Free energy of the spin-½ anisotropic XY ferromagnet in a field on the pyrochlore lattice with two types of bond at T = 5

The infinite pyrochlore lattice has sites A, B, C and D in each cell (x,y,z). With a bare letter meaning cell 0, the bonds of type 1 are the translates of A–C, A–C(0,−1,0), A–D, A–D(0,0,−1), B–C, B–C(1,−1,0), B–D and B–D(1,0,−1); those of type 2 are the translates of A–B, A–B(−1,0,0), C–D and C–D(0,1,−1). Each site has Pauli matrices X, Y, Z, and H is the sum of −2 XᵢXⱼ − YᵢYⱼ over bonds of type 1, −(1/2) XᵢXⱼ − (1/4) YᵢYⱼ over bonds of type 2 and −Zᵢ over sites. Bound f = −T ln tr e^(−H/T) per site.

Bounds are rounded outwards (lower ones down, upper ones up). Gaps and their scale Δ come from the printed numbers, and Δ is rounded up.

Cover the lattice with copies of a tile of N sites. The product of their Gibbs states gives Nf ≤ −T ln tr e^(−H_tile/T) + ⟨cut bonds⟩ (Gibbs–Bogoliubov). For a lower bound, put bonds related by H's symmetries in one class, and divide each coupling in the tile by the share of its class that the tiles keep. H is then the mean of that tiling's symmetric images, and as f is concave in H, Nf is at least the scaled tile's free energy.

The tile 1 = A, 2 = B, 3 = C, 4 = D has these levels.
even number of ↓: the characteristic polynomial has the factor 8E⁴ + 12E³ − 770E² − 3E + 9216, and the levels are −9.981, −3.607, 0 (×3), 3/2, 3.915, 8.172
odd number of ↓: (−27 − √145)/4, (−27 + √145)/4, (3 − √65)/4 (×2), (21 − √113)/4, (3 + √65)/4 (×2), (21 + √113)/4
With them unrounded, the trace is e^(2.00) + e^(1.95) + e^(0.75) + e^(0.72) + 2e^(0.25) + … ≈ 27.4945, and the cut bonds average zero, so f ≤ −4.1424. Scaling 1–2, 1–3, 2–3, 1–4, 2–4, 3–4 by 2 makes the trace e^(3.96) + e^(3.68) + e^(1.72) + e^(0.70) + 2e^(0.11) + … ≈ 107.37, so f ≥ −5.8454.

These are the bounds from the tiles found to keep the most squared coupling, with times that leave out that search.
N | bonds kept | f ≥ | f ≤ | time
4 | 6 of 12 | −5.8454 | −4.1424 | 0.02 s
8 | 13 of 24 | −5.5891 | −4.1969 | 0.04 s

Now order the sites by z, then y, then x, then letter. Give each a shield, a few earlier sites, and let h be its bonds to earlier sites plus its field. By strong subadditivity, f is at least the mean over sites of ⟨h⟩ − T[S(site and shield) − S(shield)]. Each term alone is at least −T ln λmax(R), where R is e^(−h/T) traced over the site.
A has the earlier neighbours B(−1,0,0), C(0,−1,0), D(0,0,−1), and R has eigenvalues 2.052, 2.053, 2.221, 2.222, 2.630, 2.635, 3.032, 3.035. Its shield then grows by D(0,1,−1).
B has the earlier neighbours A, C(1,−1,0), D(1,0,−1), and R has eigenvalues 2.052, 2.053, 2.221, 2.222, 2.630, 2.635, 3.032, 3.035. Its shield then grows by D(0,1,−1).
C has the earlier neighbours B, A, D(0,1,−1), and R has eigenvalues 2.052, 2.053, 2.221, 2.222, 2.630, 2.635, 3.032, 3.035. Its shield then grows by D(0,2,−1).
D has the earlier neighbours C, B, A, and R has eigenvalues 2.052, 2.053, 2.221, 2.222, 2.630, 2.635, 3.032, 3.035. Its shield then grows by D(1,−1,0).
So −(5/4) ln(3.035 × 3.035 × 3.035 × 3.035) gives f ≥ −5.56. The Markov entropy decomposition instead minimizes that mean over density matrices that agree wherever their images under H's symmetries overlap, with shields grown to k sites. Its gap to the best tiling's f ≤ −4.1969 is given relative to Δ = 1.51, the most that the best lower bound lets f lie below −T ln 2.
k | unknown averages | f ≥ | gap/Δ | time
3 | 51 | −5.0640 | 57% | 0.3 s
4 | 571 | −4.9750 | 52% | 2 s

These are some uncertified averages in the density matrices that attain those bounds, with a dash where none of them holds the sites.
average | k = 3 | k = 4
⟨XX⟩ on A, C | 0.674 | 0.690
⟨YY⟩ on A, C | 0.138 | 0.123
⟨XX⟩ on A, B | 0.679 | 0.656
⟨YY⟩ on A, B | 0.075 | 0.059
⟨Z⟩ on A | 0.117 | 0.116
⟨XX⟩ on A, D(0,1,−1) | 0.818 | 0.677
⟨XX⟩ on B(−1,0,0), D(0,1,−1) | – | 0.920
⟨XX⟩ on C(0,−1,0), D(0,1,−1) | – | 0.718
⟨XX⟩ on D(0,0,−1), D(0,1,−1) | – | 0.700

With translations as the only lattice symmetry, k = 3 gives −5.1910. For comparison, the high-temperature series −T ln 2 − (181/32)T⁻¹ − (9/2)T⁻² + (21025/3072)T⁻³ is no bound. It is set beside the bounds on f here.
T | k = 3 ≥ | tiles ≤ | series
20 | −14.177 | −14.037 | −14.156
10 | −7.622 | −7.289 | −7.535
5 | −5.064 | −4.196 | −4.722
5/2 | −4.671 | −3.082 | −4.277
5/4 | −4.697 | −2.820 | −4.767